A sum of squares for eight Majorana fermions with seven couplings

The γᵢ are Hermitian, with γᵢγⱼ + γⱼγᵢ = 2δᵢⱼ, and act on 16 states, of both fermion parities. A string is a Hermitian product such as iγ₁γ₂, and squares to 1. Enclose the lowest eigenvalue E₀ of
  (a) H = −γ₁γ₄γ₅γ₈ − γ₂γ₃γ₇γ₈ − γ₂γ₄γ₇γ₈ − γ₃γ₄γ₅γ₇ − γ₃γ₅γ₆γ₈ − γ₃γ₆γ₇γ₈ − γ₄γ₆γ₇γ₈
  (b) H = γ₁γ₄γ₅γ₈ − 2γ₂γ₃γ₇γ₈ + γ₂γ₄γ₇γ₈ − γ₃γ₄γ₅γ₇ + 2γ₃γ₅γ₆γ₈ − 2γ₃γ₆γ₇γ₈ − γ₄γ₆γ₇γ₈
  (c) H = −2γ₁γ₄γ₅γ₈ − 2γ₂γ₃γ₇γ₈ + γ₂γ₄γ₇γ₈ − 2γ₃γ₄γ₅γ₇ − γ₃γ₅γ₆γ₈ + 2γ₃γ₆γ₇γ₈ + γ₄γ₆γ₇γ₈

Bounds are rounded outwards (lower ones down, upper ones up). Unless stated otherwise, percentages come from the rounded numbers as printed.

(a) Giving each term its own lowest eigenvalue, E₀ ≥ −7. The aim is to write the energy as a constant plus squares A†A, whose means cannot be negative. Take
  A₁ = 2γ₂γ₃γ₇γ₈ − 2γ₃γ₆γ₇γ₈ + γ₂γ₆ + 2γ₂γ₃γ₄γ₆ + 2γ₂γ₄γ₅γ₈
    A₁†A₁ = 17 − 4γ₃γ₆γ₇γ₈ − 8γ₄γ₆γ₇γ₈ − 8γ₃γ₄γ₅γ₇ − 4γ₂γ₃γ₇γ₈ − 8γ₂γ₄γ₇γ₈ + 4γ₄γ₅γ₆γ₈ − 8γ₃γ₅γ₆γ₈
  A₂ = 3γ₃γ₅γ₆γ₈ − γ₃γ₄ + γ₅γ₇ + 2γ₁γ₃γ₄γ₆ − γ₂γ₅γ₆γ₇
    A₂†A₂ = 16 − 6γ₄γ₅γ₆γ₈ − 6γ₃γ₆γ₇γ₈ − 12γ₁γ₄γ₅γ₈ − 6γ₂γ₃γ₇γ₈ + 2γ₃γ₄γ₅γ₇
Let W = 3A₁†A₁ + 2A₂†A₂, and compare it with the energy term by term:
operator | coefficient in W | in 24H
γ₁γ₄γ₅γ₈ | 2·(−12) = −24 | −24
γ₂γ₃γ₇γ₈ | 3·(−4) + 2·(−6) = −24 | −24
γ₂γ₄γ₇γ₈ | 3·(−8) = −24 | −24
γ₃γ₄γ₅γ₇ | 3·(−8) + 2·2 = −20 | −24
γ₃γ₅γ₆γ₈ | 3·(−8) = −24 | −24
γ₃γ₆γ₇γ₈ | 3·(−4) + 2·(−6) = −24 | −24
γ₄γ₆γ₇γ₈ | 3·(−8) = −24 | −24
γ₄γ₅γ₆γ₈ | 3·4 + 2·(−6) = 0 | 0
1 | 3·17 + 2·16 = 83 | 0
So 24H = W − 83 − 4γ₃γ₄γ₅γ₇. As ⟨W⟩ ≥ 0 and no string's mean exceeds 1 in size, E₀ ≥ (−83 − 4)/24 = −29/8 = −3.625.

For an upper bound, start from the uniform mixture with γ₃γ₄γ₅γ₇ = γ₂γ₄γ₇γ₈ = γ₃γ₆γ₇γ₈ = 1. With c = cos θ and s = sin θ, U = exp(iθG/2) has U†PU = cP + i·sPG if P anticommutes with G. Apply U in turn for
  G = iγ₁γ₃γ₄γ₅γ₆γ₇, c₁ = 21/29, s₁ = 20/29
  G = iγ₃γ₄, c₂ = 12/13, s₂ = −5/13
Only products of the fixed strings have nonzero means in the starting state, so ⟨γ₁γ₄γ₅γ₈⟩ = s₁c₂ = 240/377, ⟨γ₂γ₃γ₇γ₈⟩ = −s₂ = 5/13, ⟨γ₂γ₄γ₇γ₈⟩ = c₂ = 12/13, ⟨γ₃γ₄γ₅γ₇⟩ = 1, ⟨γ₃γ₅γ₆γ₈⟩ = −c₁s₂ = 105/377, ⟨γ₃γ₆γ₇γ₈⟩ = c₁c₂ = 252/377, ⟨γ₄γ₆γ₇γ₈⟩ = c₁s₂ = −105/377. This gives ⟨H⟩ = −240/377 − 5/13 − 12/13 − 1 − 105/377 − 252/377 + 105/377 = −1362/377 ≤ −3.6127.

Hence −3.625 ≤ E₀ ≤ −3.6127, a gap of 0.34% of the trial energy's depth below the spectrum's mean (at 0). Numerically (uncertified) E₀ ≈ −3.6131, so the lower bound has 97% of the slack. Of the unrounded lower bound's slack in the ground state, in shares rounded to add up, the squares in turn hold 82%, 18%, and the leftover terms 0%.

(b) Term by term, E₀ ≥ −10. Take
  A₁ = 10γ₂γ₃γ₇γ₈ + 3γ₃γ₄ + 2γ₂γ₆ + 3γ₂γ₃γ₄γ₆ + 6γ₂γ₅γ₆γ₇
    A₁†A₁ = 158 + 60γ₂γ₄γ₇γ₈ − 40γ₃γ₆γ₇γ₈ − 60γ₄γ₆γ₇γ₈ + 120γ₃γ₅γ₆γ₈ − 12γ₂γ₃γ₄γ₆ + 36γ₃γ₄γ₅γ₇
  A₂ = 8γ₈ − 3γ₁γ₄γ₅ + 6γ₂γ₃γ₇ + 4γ₃γ₆γ₇
    A₂†A₂ = 125 + 48γ₁γ₄γ₅γ₈ − 96γ₂γ₃γ₇γ₈ − 64γ₃γ₆γ₇γ₈
Let W = 4A₁†A₁ + 5A₂†A₂:
operator | in W | in 240H
γ₁γ₄γ₅γ₈ | 5·48 = 240 | 240
γ₂γ₃γ₇γ₈ | 5·(−96) = −480 | −480
γ₂γ₄γ₇γ₈ | 4·60 = 240 | 240
γ₃γ₄γ₅γ₇ | 4·36 = 144 | −240
γ₃γ₅γ₆γ₈ | 4·120 = 480 | 480
γ₃γ₆γ₇γ₈ | 4·(−40) + 5·(−64) = −480 | −480
γ₄γ₆γ₇γ₈ | 4·(−60) = −240 | −240
γ₂γ₃γ₄γ₆ | 4·(−12) = −48 | 0
1 | 4·158 + 5·125 = 1257 | 0
So 240H = W − 1257 − 384γ₃γ₄γ₅γ₇ + 48γ₂γ₃γ₄γ₆. Thus E₀ ≥ (−1257 − 384 − 48)/240 = −7.0375.

For an upper bound, start from the uniform mixture with γ₃γ₅γ₆γ₈ = −1, γ₂γ₃γ₇γ₈ = γ₄γ₆γ₇γ₈ = 1. Apply U in turn for
  G = iγ₅γ₇, c₁ = 15/17, s₁ = 8/17
  G = iγ₁γ₂γ₃γ₄γ₅γ₇, c₂ = 12/13, s₂ = −5/13
Then ⟨γ₁γ₄γ₅γ₈⟩ = c₁s₂ = −75/221, ⟨γ₂γ₃γ₇γ₈⟩ = c₁c₂ = 180/221, ⟨γ₂γ₄γ₇γ₈⟩ = −s₁c₂ = −96/221, ⟨γ₃γ₄γ₅γ₇⟩ = 1, ⟨γ₃γ₅γ₆γ₈⟩ = −c₁ = −15/17, ⟨γ₃γ₆γ₇γ₈⟩ = s₁ = 8/17, ⟨γ₄γ₆γ₇γ₈⟩ = c₁ = 15/17. This gives ⟨H⟩ = −75/221 − 2·(180/221) − 96/221 − 1 + 2·(−15/17) − 2·(8/17) − 15/17 = −1545/221 ≤ −6.9909.

Hence −7.0375 ≤ E₀ ≤ −6.9909, a gap of 0.67% of the trial energy's depth below the spectrum's mean (at 0). Numerically E₀ ≈ −7.0170, so the upper bound has 56% of the slack. The squares hold 15%, 17%, and the leftover terms 68%.

(c) Term by term, E₀ ≥ −11. Take
  A₁ = γ₃γ₆γ₇γ₈ + 2γ₂γ₃γ₄γ₆ + 2γ₂γ₄γ₅γ₈
    A₁² = 9 + 4γ₂γ₄γ₇γ₈ − 8γ₃γ₅γ₆γ₈
  A₂ = 2γ₇ + γ₂γ₄γ₈ + 2γ₄γ₆γ₈
    A₂†A₂ = 9 + 4γ₂γ₄γ₇γ₈ + 8γ₄γ₆γ₇γ₈
  A₃ = 5γ₈ + 3γ₁γ₄γ₅ + 3γ₂γ₃γ₇ − 3γ₃γ₆γ₇
    A₃†A₃ = 52 − 30γ₁γ₄γ₅γ₈ − 30γ₂γ₃γ₇γ₈ + 30γ₃γ₆γ₇γ₈
Let W = 15A₁² + 15A₂†A₂ + 8A₃†A₃:
operator | in W | in 120H
γ₁γ₄γ₅γ₈ | 8·(−30) = −240 | −240
γ₂γ₃γ₇γ₈ | 8·(−30) = −240 | −240
γ₂γ₄γ₇γ₈ | 15·4 + 15·4 = 120 | 120
γ₃γ₄γ₅γ₇ | 0 | −240
γ₃γ₅γ₆γ₈ | 15·(−8) = −120 | −120
γ₃γ₆γ₇γ₈ | 8·30 = 240 | 240
γ₄γ₆γ₇γ₈ | 15·8 = 120 | 120
1 | 15·9 + 15·9 + 8·52 = 686 | 0
So 120H = W − 686 − 240γ₃γ₄γ₅γ₇. Thus E₀ ≥ (−686 − 240)/120 = −463/60 ≥ −7.7167.

For an upper bound, start from the uniform mixture with γ₃γ₄γ₅γ₇ = γ₁γ₄γ₅γ₈ = γ₃γ₅γ₆γ₈ = 1. Apply U in turn for
  G = iγ₁γ₂γ₃γ₄γ₅γ₇, c₁ = 21/29, s₁ = −20/29
  G = iγ₂γ₃γ₄γ₅γ₆γ₇, c₂ = 4/5, s₂ = −3/5
Then ⟨γ₁γ₄γ₅γ₈⟩ = c₁ = 21/29, ⟨γ₂γ₃γ₇γ₈⟩ = −s₁c₂ = 16/29, ⟨γ₂γ₄γ₇γ₈⟩ = s₂ = −3/5, ⟨γ₃γ₄γ₅γ₇⟩ = 1, ⟨γ₃γ₅γ₆γ₈⟩ = c₂ = 4/5, ⟨γ₃γ₆γ₇γ₈⟩ = −s₁s₂ = −12/29, ⟨γ₄γ₆γ₇γ₈⟩ = −c₂ = −4/5. This gives ⟨H⟩ = −2·(21/29) − 2·(16/29) − 3/5 − 2 − 4/5 + 2·(−12/29) − 4/5 = −1099/145 ≤ −7.5793.

Hence −7.7167 ≤ E₀ ≤ −7.5793, a gap of 1.8% of the trial energy's depth below the spectrum's mean (at 0). Numerically E₀ ≈ −7.6539, so the upper bound has 54% of the slack. The squares hold 34%, 33%, 33%, and the leftover terms 0%.